A sum of squares for free fermions on a graph of seven sites and eleven bonds

The c are fermion operators, and n = c†c. There are N particles. Enclose the lowest eigenvalue E₀ of
  (a) H = n₁ + n₂ + (2c†₁c₂ + 2c†₁c₃ + 2c†₁c₄ + 2c†₂c₃ + 2c†₂c₄ − c†₃c₅ − c†₃c₆ − c†₄c₆ − c†₄c₇ − c†₅c₆ − c†₆c₇ + h.c.); N = 3
  (b) H = −(c†₁c₂ − c†₁c₃ − c†₁c₄ − c†₂c₃ − c†₂c₄ − c†₃c₅ + c†₃c₆ + c†₄c₆ − c†₄c₇ + c†₅c₆ + c†₆c₇ + h.c.); N = 4

Bounds are rounded outwards (lower ones down, upper ones up). Unless stated otherwise, percentages come from the rounded numbers as printed.

(a) The aim is to write the energy as a constant plus squares A†A, whose means cannot be negative. H is unchanged by complex conjugation and the site permutations (1 2) and (3 4)(5 7). Average the ground state over the group that these generate, and write ≃ between operators that then have equal means. Then H ≃ 2n₁ + 4c†₁c₂ + 16c†₁c₃ − 4c†₃c₅ − 4c†₃c₆ − 4c†₅c₆. Take
  A₁ = 5c₁ + 5c₂ + 3c₃ + 4c₄ − c₆ − c₇
    A₁†A₁ = 25n₁ + 25n₂ + 9n₃ + 16n₄ + n₆ + n₇ + (25c†₁c₂ + 15c†₁c₃ + 20c†₁c₄ − 5c†₁c₆ − 5c†₁c₇ + 15c†₂c₃ + 20c†₂c₄ − 5c†₂c₆ − 5c†₂c₇ + 12c†₃c₄ − 3c†₃c₆ − 3c†₃c₇ − 4c†₄c₆ − 4c†₄c₇ + c†₆c₇ + h.c.) ≃ 50n₁ + 25n₃ + n₅ + n₆ + 50c†₁c₂ + 140c†₁c₃ − 20c†₁c₅ − 20c†₁c₆ + 24c†₃c₄ − 8c†₃c₅ − 14c†₃c₆ − 6c†₃c₇ + 2c†₅c₆
  A₂ = 6c₃ − 6c₄ − 12c₅ + 9c₆ − c₇
    A₂†A₂ = 36n₃ + 36n₄ + 144n₅ + 81n₆ + n₇ − (36c†₃c₄ + 72c†₃c₅ − 54c†₃c₆ + 6c†₃c₇ − 72c†₄c₅ + 54c†₄c₆ − 6c†₄c₇ + 108c†₅c₆ − 12c†₅c₇ + 9c†₆c₇ + h.c.) ≃ 72n₃ + 145n₅ + 81n₆ − 72c†₃c₄ − 132c†₃c₅ + 132c†₃c₇ − 234c†₅c₆ + 24c†₅c₇
  A₃ = 8c†₁ + 2c†₂ − 5c†₃ − 10c†₄ − 2c†₅ − 7c†₆ − 5c†₇
    A₃†A₃ = 271 − 64n₁ − 4n₂ − 25n₃ − 100n₄ − 4n₅ − 49n₆ − 25n₇ − (16c†₁c₂ − 40c†₁c₃ − 80c†₁c₄ − 16c†₁c₅ − 56c†₁c₆ − 40c†₁c₇ − 10c†₂c₃ − 20c†₂c₄ − 4c†₂c₅ − 14c†₂c₆ − 10c†₂c₇ + 50c†₃c₄ + 10c†₃c₅ + 35c†₃c₆ + 25c†₃c₇ + 20c†₄c₅ + 70c†₄c₆ + 50c†₄c₇ + 14c†₅c₆ + 10c†₅c₇ + 35c†₆c₇ + h.c.) ≃ 271 − 68n₁ − 125n₃ − 29n₅ − 49n₆ − 32c†₁c₂ + 300c†₁c₃ + 140c†₁c₅ + 140c†₁c₆ − 100c†₃c₄ − 120c†₃c₅ − 210c†₃c₆ − 90c†₃c₇ − 98c†₅c₆ − 20c†₅c₇
  (Σn − 3) ≃ −3 + 2n₁ + 2n₃ + 2n₅ + n₆, whose mean is 0
Let W = 7A₁†A₁ + A₂†A₂ + A₃†A₃ − 61(Σn − 3), and compare it with the energy term by term:
operator | coefficient in W | in 80H
c†₁c₂ | 7·50 − 32 = 318 | 320
c†₁c₃ | 7·140 + 300 = 1280 | 1280
c†₃c₅ | 7·(−8) − 132 − 120 = −308 | −320
c†₃c₆ | 7·(−14) − 210 = −308 | −320
c†₅c₆ | 7·2 − 234 − 98 = −318 | −320
n₁ | 7·50 − 68 − 61·2 = 160 | 160
c†₁c₆ | 7·(−20) + 140 = 0 | 0
c†₁c₅ | 7·(−20) + 140 = 0 | 0
n₃ | 7·25 + 72 − 125 − 61·2 = 0 | 0
c†₃c₄ | 7·24 − 72 − 100 = −4 | 0
c†₃c₇ | 7·(−6) + 132 − 90 = 0 | 0
n₆ | 7 + 81 − 49 − 61 = −22 | 0
n₅ | 7 + 145 − 29 − 61·2 = 1 | 0
c†₅c₇ | 24 − 20 = 4 | 0
1 | 271 − 61·(−3) = 454 | 0
So 80H ≃ W − 454 − n₅ + 22n₆ + 2c†₁c₂ + 4c†₃c₄ − 12c†₃c₅ − 12c†₃c₆ − 2c†₅c₆ − 4c†₅c₇. As ⟨W⟩ ≥ 0 and products of n's have means in [0, 1] and the other terms in [−½, ½], E₀ ≥ (−454 − 1 − 1 − 2 − 6 − 6 − 1 − 2)/80 = −5.9125.

For an upper bound, fill the orthogonal orbitals (−2, −1, 1, 4, 0, 2, 3), (−2, 0, 4, −1, 3, 1, −2) and (−2, 3, −1, 0, 0, 0, 0). Then γᵢⱼ = ⟨c†ᵢcⱼ⟩ is the sum of vᵢvⱼ/|v|² over the orbitals v, so γ₁₁ = 18/35, γ₂₂ = 47/70, γ₃₃ = 39/70, γ₄₄ = 17/35, γ₅₅ = 9/35, γ₆₆ = 1/7, γ₇₇ = 13/35, γ₁₂ = −13/35, γ₁₃ = −1/7, γ₁₄ = −6/35, γ₂₃ = −17/70, γ₂₄ = −4/35, γ₃₅ = 12/35, γ₃₆ = 6/35, γ₄₆ = 1/5, γ₄₇ = 2/5, γ₅₆ = 3/35, γ₆₇ = 4/35. This gives 4·(−13/35) + 4·(−1/7) + 4·(−6/35) + 4·(−17/70) + 4·(−4/35) − 2·(12/35) − 2·(6/35) − 2·(1/5) − 2·(2/5) − 2·(3/35) − 2·(4/35) = −34/5 from the hopping and 18/35 + 47/70 = 83/70 from the site terms. So ⟨H⟩ = −393/70 ≤ −5.6142.

Hence −5.9125 ≤ E₀ ≤ −5.6142, a gap of 4.4% of the energy that the trial state gains by hopping (6.8). Numerically (uncertified) E₀ ≈ −5.6895, so the lower bound has 75% of the slack. Of the unrounded lower bound's slack in the ground state, in shares rounded to add up, the squares in turn hold 1%, 2%, 12%, and the leftover terms 85%.

(b) Average as before. Then H ≃ −2c†₁c₂ + 8c†₁c₃ + 4c†₃c₅ − 4c†₃c₆ − 4c†₅c₆. Take
  A₁ = 3c₂ + 2c₃ + 4c₄ + c₅ − 4c₆ + 3c₇
    A₁†A₁ = 9n₂ + 4n₃ + 16n₄ + n₅ + 16n₆ + 9n₇ + (6c†₂c₃ + 12c†₂c₄ + 3c†₂c₅ − 12c†₂c₆ + 9c†₂c₇ + 8c†₃c₄ + 2c†₃c₅ − 8c†₃c₆ + 6c†₃c₇ + 4c†₄c₅ − 16c†₄c₆ + 12c†₄c₇ − 4c†₅c₆ + 3c†₅c₇ − 12c†₆c₇ + h.c.) ≃ 9n₁ + 20n₃ + 10n₅ + 16n₆ + 36c†₁c₃ + 24c†₁c₅ − 24c†₁c₆ + 16c†₃c₄ + 28c†₃c₅ − 48c†₃c₆ + 20c†₃c₇ − 32c†₅c₆ + 6c†₅c₇
  A₂ = 2c†₁ + 2c†₂ − 7c†₃ + 6c†₅
    A₂†A₂ = 93 − 4n₁ − 4n₂ − 49n₃ − 36n₅ − (4c†₁c₂ − 14c†₁c₃ + 12c†₁c₅ − 14c†₂c₃ + 12c†₂c₅ − 42c†₃c₅ + h.c.) ≃ 93 − 8n₁ − 49n₃ − 36n₅ − 8c†₁c₂ + 56c†₁c₃ − 48c†₁c₅ + 84c†₃c₅
  A₃ = 3c†₃ − c†₄ + c†₅ + 7c†₆ + 6c†₇
    A₃†A₃ = 96 − 9n₃ − n₄ − n₅ − 49n₆ − 36n₇ + (3c†₃c₄ − 3c†₃c₅ − 21c†₃c₆ − 18c†₃c₇ + c†₄c₅ + 7c†₄c₆ + 6c†₄c₇ − 7c†₅c₆ − 6c†₅c₇ − 42c†₆c₇ + h.c.) ≃ 96 − 10n₃ − 37n₅ − 49n₆ + 6c†₃c₄ + 6c†₃c₅ − 28c†₃c₆ − 34c†₃c₇ − 98c†₅c₆ − 12c†₅c₇
  A₄ = 8c†₁ + 8c†₂ − 6c†₃ − 6c†₄ − 3c†₆
    A₄†A₄ = 209 − 64n₁ − 64n₂ − 36n₃ − 36n₄ − 9n₆ − (64c†₁c₂ − 48c†₁c₃ − 48c†₁c₄ − 24c†₁c₆ − 48c†₂c₃ − 48c†₂c₄ − 24c†₂c₆ + 36c†₃c₄ + 18c†₃c₆ + 18c†₄c₆ + h.c.) ≃ 209 − 128n₁ − 72n₃ − 9n₆ − 128c†₁c₂ + 384c†₁c₃ + 96c†₁c₆ − 72c†₃c₄ − 72c†₃c₆
  (Σn − 4) ≃ −4 + 2n₁ + 2n₃ + 2n₅ + n₆, whose mean is 0
Let W = 4A₁†A₁ + 2A₂†A₂ + 2A₃†A₃ + A₄†A₄ + 54(Σn − 4):
operator | in W | in 80H
c†₁c₂ | 2·(−8) − 128 = −144 | −160
c†₁c₃ | 4·36 + 2·56 + 384 = 640 | 640
c†₃c₅ | 4·28 + 2·84 + 2·6 = 292 | 320
c†₃c₆ | 4·(−48) + 2·(−28) − 72 = −320 | −320
c†₅c₆ | 4·(−32) + 2·(−98) = −324 | −320
n₁ | 4·9 + 2·(−8) − 128 + 54·2 = 0 | 0
c†₁c₅ | 4·24 + 2·(−48) = 0 | 0
c†₁c₆ | 4·(−24) + 96 = 0 | 0
n₃ | 4·20 + 2·(−49) + 2·(−10) − 72 + 54·2 = −2 | 0
c†₃c₄ | 4·16 + 2·6 − 72 = 4 | 0
c†₃c₇ | 4·20 + 2·(−34) = 12 | 0
n₅ | 4·10 + 2·(−36) + 2·(−37) + 54·2 = 2 | 0
c†₅c₇ | 4·6 + 2·(−12) = 0 | 0
n₆ | 4·16 + 2·(−49) − 9 + 54 = 11 | 0
1 | 2·93 + 2·96 + 209 + 54·(−4) = 371 | 0
So 80H ≃ W − 371 + 2n₃ − 2n₅ − 11n₆ − 16c†₁c₂ − 4c†₃c₄ + 28c†₃c₅ − 12c†₃c₇ + 4c†₅c₆. Thus E₀ ≥ (−371 − 2 − 11 − 8 − 2 − 14 − 6 − 2)/80 = −26/5 = −5.2.

For an upper bound, fill the orthogonal orbitals (1, 1, 0, 0, 0, 1, 0), (0, 0, 1, −1, −1, 0, 1), (−1, −1, 1, 1, 1, 2, 1) and (0, 0, −1, −1, 1, 0, 1). Then γ₁₁ = γ₂₂ = γ₁₂ = 13/30, γ₃₃ = γ₄₄ = γ₅₅ = γ₇₇ = 3/5, γ₆₆ = 11/15, γ₁₃ = γ₁₄ = γ₂₃ = γ₂₄ = −1/10, γ₃₅ = γ₄₇ = −2/5, γ₃₆ = γ₄₆ = γ₅₆ = γ₆₇ = 1/5. This gives −2·(13/30) + 8·(−1/10) + 4·(−2/5) − 8·(1/5) = −73/15 from the hopping. So ⟨H⟩ = −73/15 ≤ −4.8666.

Hence −5.2 ≤ E₀ ≤ −4.8666, a gap of 6.9% of the energy that the trial state gains by hopping (4.867). Numerically E₀ ≈ −4.9420, so the lower bound has 77% of the slack. The squares hold 6%, 3%, 5%, under 1%, and the leftover terms 86%.